(s + p)⊗t₁ᵤ pseudo-Jahn–Teller model: lowest level of a sector

A level |s⟩ (σz = −1) and three degenerate levels |i⟩ (σz = +1) are mixed by three degenerate vibrations aᵢ. Their number of quanta, N = Σaᵢ†aᵢ, has no cut-off, and in units of one quantum
H = N + 0.1σz + 1.5Σᵢ(|s⟩⟨i| + |i⟩⟨s|)(aᵢ + aᵢ†).
Enclose the lowest energy E among the states that H connects to |s⟩ with no quanta.

Bounds are rounded outwards (lower ones down, upper ones up). Gaps, misses and percentage errors come from the printed numbers.

Rotations and reflections leave one state for each N: (Σaᵢ†²)ʲ on the starting state for N = 2j, and Σaᵢ†|i⟩⟨s| on that for N = 2j+1. Raising an |s⟩ state gives Σaᵢaᵢ† = N + 3 as the squared norm, and lowering it gives N. In this chain d(n) = ⟨n|H|n⟩ and β(n) = ⟨n−1|H|n⟩², counting sites from 0.
d(2j) = 2j − 0.1, β(2j) = 2.25(2j).
d(2j+1) = (2j+1) + 0.1 = 2j + 1.1, β(2j+1) = 2.25(2j+3).
Thus d = −0.1, 1.1, 1.9, 3.1, 3.9, 5.1, 5.9, 7.1, … and β = 0, 6.75, 4.5, 11.25, 9, 15.75, 13.5, 20.25, ….

For any weight q > 0, a link can lower the energy by at most qψ(n)² + (β/q)ψ(n−1)², by a completed square. So H ≥ diag R, with R(n) = d(n) − q(n) − β(n+1)/q(n+1) and q(0) = 0. The weights q(2j) = 2j and q(2j+1) = 0.75(2j+3) give
R(2j) = 2j − 0.1 − 2j − 3 = −3.1,
R(2j+1) = 2j + 1.1 − 0.75(2j+3) − 2.25 = 0.5j − 3.4.
So R = −3.1, −3.4, −3.1, −2.9, −3.1, … and E ≥ R(1) = −3.4.

Now keep sites 0 to 10 exact. For the tail, q(2j) = 0.9(2j) and q(2j+1) = 0.75(2j+3) give
R(2j) = 2j − 0.1 − 0.9(2j) − 3 = 0.2j − 3.1,
R(2j+1) = 2j + 1.1 − 0.75(2j+3) − 2.5 = 0.5j − 3.65.
Beyond site 10, R(n) ≥ R(12) = −1.9 ≥ x = −3.103, so there the pivots of H − x, eliminated inwards by p(n) = d(n) − x − β(n+1)/p(n+1), are at least q(n). From q(11) = 9.75, rounding down:
p(10): 13.003 − 29.25/9.75 → 10.003
p(9): 12.203 − 22.5/10.003 → 9.953
p(8): 11.003 − 24.75/9.953 → 8.516
p(7): 10.203 − 18/8.516 → 8.089
p(6): 9.003 − 20.25/8.089 → 6.499
p(5): 8.203 − 13.5/6.499 → 6.125
p(4): 7.003 − 15.75/6.125 → 4.431
p(3): 6.203 − 9/4.431 → 4.171
p(2): 5.003 − 11.25/4.171 → 2.305
p(1): 4.203 − 4.5/2.305 → 2.25
p(0): 3.003 − 6.75/2.25 → 0.003
All are positive, so E ≥ −3.103. The state ψ = (43, −50, 46, −37, 25, −16, 9, −5, 2, −1) has Σψ² = 8826 and Σdψ² = −184.9 + 2750 + 4020.4 + 4243.9 + 2437.5 + 1305.6 + 477.9 + 177.5 + 31.6 + 9.1 = 15268.6, and the links subtract 2(2150√6.75 + 2300√4.5 + 1702√11.25 + 925√9 + 400√15.75 + 144√13.5 + 45√20.25 + 10√18 + 2√24.75) ≥ 42639.9, so ⟨H⟩ ≤ (15268.6 − 42639.9)/8826 ≤ −3.101.

The coupling lowers the level by S = d(0) − E ≈ 3.00. Each row is a separate certificate, whose pivots keep more digits than the worked ones.
last site kept | lower (pivots) | upper (chain cut there) | gap/S | time
1 | −3.43 | −2.16 | 0.42 | 3 ms
3 | −3.20 | −2.88 | 0.11 | 3 ms
5 | −3.117 | −3.061 | 0.019 | 4 ms
8 | −3.1022 | −3.1004 | 6.0e-4 | 4 ms
11 | −3.101750 | −3.101734 | 5.3e-6 | 3 ms
14 | −3.101746659 | −3.101746577 | 2.7e-8 | 3 ms

The bound −3.4 misses by 9.9% of S, of which 90.9% is ⟨R⟩ − R(1) and 9.1% the dropped squares. Uncertified, ⟨N⟩ ≈ 1.74 and ⟨σz⟩ ≈ −0.062.

Second-order perturbation theory about site 0 gives −0.1 − 6.75/1.2 ≈ −5.725, which is too low by 87% of S. Fourth order adds (6.75/1.2²)(6.75/1.2 − 4.5/2) ≈ 15.820, and the sum, 10.095, is too high by 440% of S.

With the couplings scaled by λ, new round weights, and the miss and S taken from each row's upper bound:
λ | bound from the least R | E | its miss/S
0.25 | −0.4750 | [−0.4073, −0.4072] | 22%
0.5 | −1.225 | [−1.097, −1.096] | 13%
1.5 | −6.850 | [−6.006, −6.005] | 14%
2 | −10.600 | [−9.971, −9.970] | 6.4%
3 | −22.150 | [−21.238, −21.237] | 4.3%